Density-matrix bounds for the metaphosphate ion (PO₃⁻) as its P–O bonds stretch, (8e, 8o)

The model geometry is planar D3h, with these bond lengths in Å: each P–O 1.50. From there P–O1, P–O2 and P–O3 are set to r = 1.5, 1.8, 2.2, 2.6 and 3 Å, the pieces moving rigidly. At each point H is the Coulomb Hamiltonian of 8 electrons in the 8 natural orbitals of a ¹A₁ CASSCF/cc-pVDZ solution, with 16 inner orbitals (8 a₁, 1 a₂, 2 b₁, 5 b₂) kept full. This finite model is defined by its integrals in double precision, and its lower bounds say nothing about the continuum.

Orbitals at 1.5 Å (C2v labels; main atomic weights; outer means beyond the valence shells):
1 (a₁): σ(P–O); O2/O3 2p 48%, P 3s 38%
2 (b₂): σ(P–O2, P–O3); O2/O3 2p 71%, P 3p 19%
3 (a₁): σ(P–O1); O1 2p 63%, P 3p 15%
4 (b₁): mixed π; O1 2p 84%, P 3p 10%
5 (a₁): σ*(P–O); P 3s 45%, O2/O3 2p 17%, O1 2p 17%
6 (b₁): π*(P–O); P 3p 41%, O1 2p 14%, non-valence 34%
7 (a₁): partly outer
8 (b₂): σ*(P–O2, P–O3); P 3p 46%, O2/O3 2p 15%, non-valence 26%

E(r) is H's lowest singlet eigenvalue, in millihartree (mEh) from −565.407 hartree. The correlation energy will mean its depth below the restricted Hartree–Fock solution of H that is reached from Φ, the closed-shell determinant of these orbitals with most weight in that state. How do the lower bounds hold up along this path, and do MP2 or coupled cluster fall below them?

Energy bounds are rounded outwards (lower ones down, upper ones up), and MP2, CCSD and CCSD(T) energies towards E. The bounds' gaps, and the percentages that follow, come from the printed numbers.

⟨H⟩ is linear in the one- and two-electron density matrices (the moments), so its minimum under conditions that every state obeys is a lower bound, here certified in interval arithmetic. The minimizing moments are called the optimum. With annihilators a, occupations n = a†a and their total N, ⟨B†B⟩ ≥ 0 for any linear combination B of monomials aa (D), a†a† (Q) or a†a (G). For aaa (T1) or a†aa (T2), the three-electron terms cancel in ⟨B†B + BB†⟩ ≥ 0. The moments are spin-invariant, and obey the sum rules ⟨X(N − 8)⟩ = ⟨XS_z⟩ = 0 for X = 1 or a†a.

Full CI gives the trial state Ψ (¹A₁), which is numerically exact, so the gaps below are the lower bounds' own slack.
r | natural occupations | weight of Φ | correlation energy | E ≤
1.5 Å | 1.99 1.98 1.97 1.97 0.03 0.03 0.01 0.01 | 0.96 | 91.3 | −91.894
1.8 Å | 1.97 1.92 1.92 1.92 0.11 0.08 0.04 0.04 | 0.87 | 151 | 60.141
2.2 Å | 1.96 1.83 1.76 1.62 0.38 0.28 0.10 0.07 | 0.64 | 229 | 296.76
2.6 Å | 1.97 1.74 1.59 1.25 0.75 0.43 0.17 0.09 | 0.42 | 235 | 430.89
3 Å | 1.98 1.76 1.35 1.09 0.91 0.65 0.16 0.10 | 0.28 | 263 | 498.75

Lower bounds, with each gap as a share of the correlation energy:
r | DQ | DQG | DQG+T1 | DQG+T1+T2
1.5 Å | −278.3 (204%) | −96.16 (4.7%) | −93.331 (1.6%) | −92.110 (0.24%)
1.8 Å | −357 (276%) | 42.00 (12%) | 52.99 (4.7%) | 58.776 (0.90%)
2.2 Å | −807 (482%) | 258.2 (17%) | 275.4 (9.3%) | 290.49 (2.7%)
2.6 Å | −960 (592%) | 395.9 (15%) | 411.11 (8.4%) | 424.11 (2.9%)
3 Å | −926 (542%) | 473.7 (9.5%) | 484.21 (5.5%) | 494.13 (1.8%)
mean seconds | 0.09 | 0.1 | 0.3 | 2.0

Next is the DQG optimum, uncertified. An eigenvalue is the least value of a condition's mean square over B with coefficients of norm 1 (– if above −10⁻⁵). At 2.6 Å and 3 Å another singlet is so close that the optimum may resemble a mixture of states.
r | DQG gap | largest difference from Ψ's occupations | T1 eigenvalue | T2 eigenvalue | gap closed by T1
1.5 Å | 4.266 | 0.0035 | −0.0035 | −0.0051 | 66%
1.8 Å | 18.141 | 0.020 | −0.013 | −0.019 | 61%
2.2 Å | 38.56 | 0.050 | −0.035 | −0.050 | 45%
2.6 Å | 34.99 | 0.036 | −0.048 | −0.074 | 43%
3 Å | 25.05 | 0.079 | −0.042 | −0.085 | 42%

At 1.5 Å, Ψ has the leading weights |22220000⟩ 0.957, |22111100⟩ 0.0095, |22200200⟩ 0.0094 (digits are occupations of that point's natural orbitals, in order). The DQG optimum violates T1, for example on orbitals 2 [σ(P–O2, P–O3)], 4 [mixed π] and 6 [π*(P–O)]. For B = a₆↑a₄↑a₂↑ (braces are anticommutators), {B†, B} = n₂↑n₄↑n₆↑ + (1−n₂↑)(1−n₄↑)(1−n₆↑) = 1 − n₂↑ − n₄↑ − n₆↑ + n₂↑n₄↑ + n₂↑n₆↑ + n₄↑n₆↑ has the mean 0.0006 in Ψ, but −0.0012 in that optimum. Alone, this inequality gives E ≥ −96.12, closing 0.9% of the gap.

That optimum also violates T2, for example on orbitals 1 [σ(P–O)], 2 [σ(P–O2, P–O3)] and 4 [mixed π]. Take B₁ = a†₂↓a₄↑a₁↑ and B₂ = a†₁↓a₄↑a₂↑.
rounded mean of | Ψ | DQG
{B₁†, B₁} = n₁↑(1−n₂↓)n₄↑ + (1−n₁↑)n₂↓(1−n₄↑) = n₂↓ − n₁↑n₂↓ + n₁↑n₄↑ − n₂↓n₄↑ | 0.0062 | 0.0071
{B₂†, B₂} = (1−n₁↓)n₂↑n₄↑ + n₁↓(1−n₂↑)(1−n₄↑) | 0.0028 | −0.0002
{B₁†, B₂} = −[n₄↑ + (1−n₄↑)]a†₁↑a†₁↓a₂↓a₂↑ = −a†₁↑a†₁↓a₂↓a₂↑ | −0.0031 | −0.0029
The last column's −0.0002 for B₂ is already impossible, and the cross term makes it worse. For B = B₁ + 2B₂, ⟨B†B + BB†⟩ = 0.0071 − 4×0.0002 − 4×0.0029 = −0.0053, against 0.0050 in Ψ. Alone, this 2×2 block gains next to nothing.

At 2.2 Å, where the DQG gap is largest in mEh, Ψ has the leading weights |22220000⟩ 0.638, |22202000⟩ 0.121, |22020200⟩ 0.050. The DQG optimum violates T2, for example on orbitals 4 [π(P–O1)], 5 [π*(P–O1)] and 6 [σ*(P–O)]. For B = a†₆↓a₅↑a₄↑, {B†, B} = n₄↑n₅↑(1−n₆↓) + (1−n₄↑)(1−n₅↑)n₆↓ = n₆↓ + n₄↑n₅↑ − n₄↑n₆↓ − n₅↑n₆↓ has the mean 0.006 in Ψ, but −0.018 in that optimum. Alone, this inequality gives E ≥ 258.5, closing 0.8% of the gap.

That optimum also violates T1, for example on orbitals 2 [σ(P–O1)], 6 [σ*(P–O)] and 7 [σ*(P–O1)]. For B = a₇↑a₆↑a₂↑, {B†, B} = n₂↑n₆↑n₇↑ + (1−n₂↑)(1−n₆↑)(1−n₇↑) = 1 − n₂↑ − n₆↑ − n₇↑ + n₂↑n₆↑ + n₂↑n₇↑ + n₆↑n₇↑ has the mean 0.011 in Ψ, but −0.009 in that optimum. Alone, this inequality gives E ≥ 258.4, closing 0.5% of the gap.

At 3 Å, Ψ has the leading weights |22220000⟩ 0.279, |22202000⟩ 0.213, |22111100⟩ 0.157. The DQG optimum violates T2, for example on orbitals 3 [σ(P–O1)], 4 [π(P–O1)], 5 [π*(P–O1)] and 6 [σ*(P–O1)]. Take B₁ = a†₄↓a₅↑a₃↑ and B₂ = a†₃↓a₆↑a₃↑.
rounded mean of | Ψ | DQG
{B₁†, B₁} = n₃↑(1−n₄↓)n₅↑ + (1−n₃↑)n₄↓(1−n₅↑) = n₄↓ − n₃↑n₄↓ + n₃↑n₅↑ − n₄↓n₅↑ | 0.376 | 0.413
{B₂†, B₂} = n₃↑(1−n₃↓)n₆↑ + (1−n₃↑)n₃↓(1−n₆↑) | 0.131 | 0.038
{B₁†, B₂} = −[n₃↑ + (1−n₃↑)]a†₃↓a†₅↑a₆↑a₄↓ = −a†₃↓a†₅↑a₆↑a₄↓ | −0.207 | −0.175
In the last column the cross term's size exceeds the Cauchy–Schwarz limit √(0.413×0.038) = 0.125. For B = B₁ + 2B₂, ⟨B†B + BB†⟩ = 0.413 + 4×0.038 − 4×0.175 = −0.135, against 0.072 in Ψ. Alone, this 2×2 block, the better of two tried, gives E ≥ 473.9, closing 0.8% of the gap.

MP2, CCSD (iterated from the CISD amplitudes) and CCSD(T) are floating-point values for the same H, on the restricted Hartree–Fock solution that Φ relaxes to. A value below a lower bound is marked with the first rung that shows it. A – means that the method was not run, the reference being too poor, or did not converge. Unmarked values lie above E.
r | HOMO–LUMO gap (hartree) | MP2 | CCSD | CCSD(T)
1.5 Å | 0.98 | −72.6 | −91.38 | −91.68
1.8 Å | 0.60 | 99.8 | 64.7 | 61.50
2.2 Å | 0.36 | 432.9 | 321.5 | 279.0 < DQG+T1+T2
2.6 Å | 0.31 | 601.2 | 447.9 | 297.0 < DQG
3 Å | 0.23 | 712.8 | – | –
CCSD(T) is below this H's exact energy at 2.2 Å and 2.6 Å, at 2.6 Å by at least 424.11 − 297.0 = 127.11 mEh (54% of the correlation energy).

One point's lower bound and another's upper bound enclose E(3 Å) − E(1.5 Å), which the trial energies put at 590.644.
conditions | at least | at most | width over that
DQG | 473.7 − (−91.894) = 565.594 | 498.75 − (−96.16) = 594.91 | 5.0%
DQG+T1 | 484.21 − (−91.894) = 576.104 | 498.75 − (−93.331) = 592.081 | 2.7%
DQG+T1+T2 | 494.13 − (−91.894) = 586.024 | 498.75 − (−92.110) = 590.86 | 0.82%
DQG proves that 1.5 Å is the lowest of these points in this orbital space, whereas DQ cannot rule out 1.8 Å, 2.2 Å, 2.6 Å or 3 Å.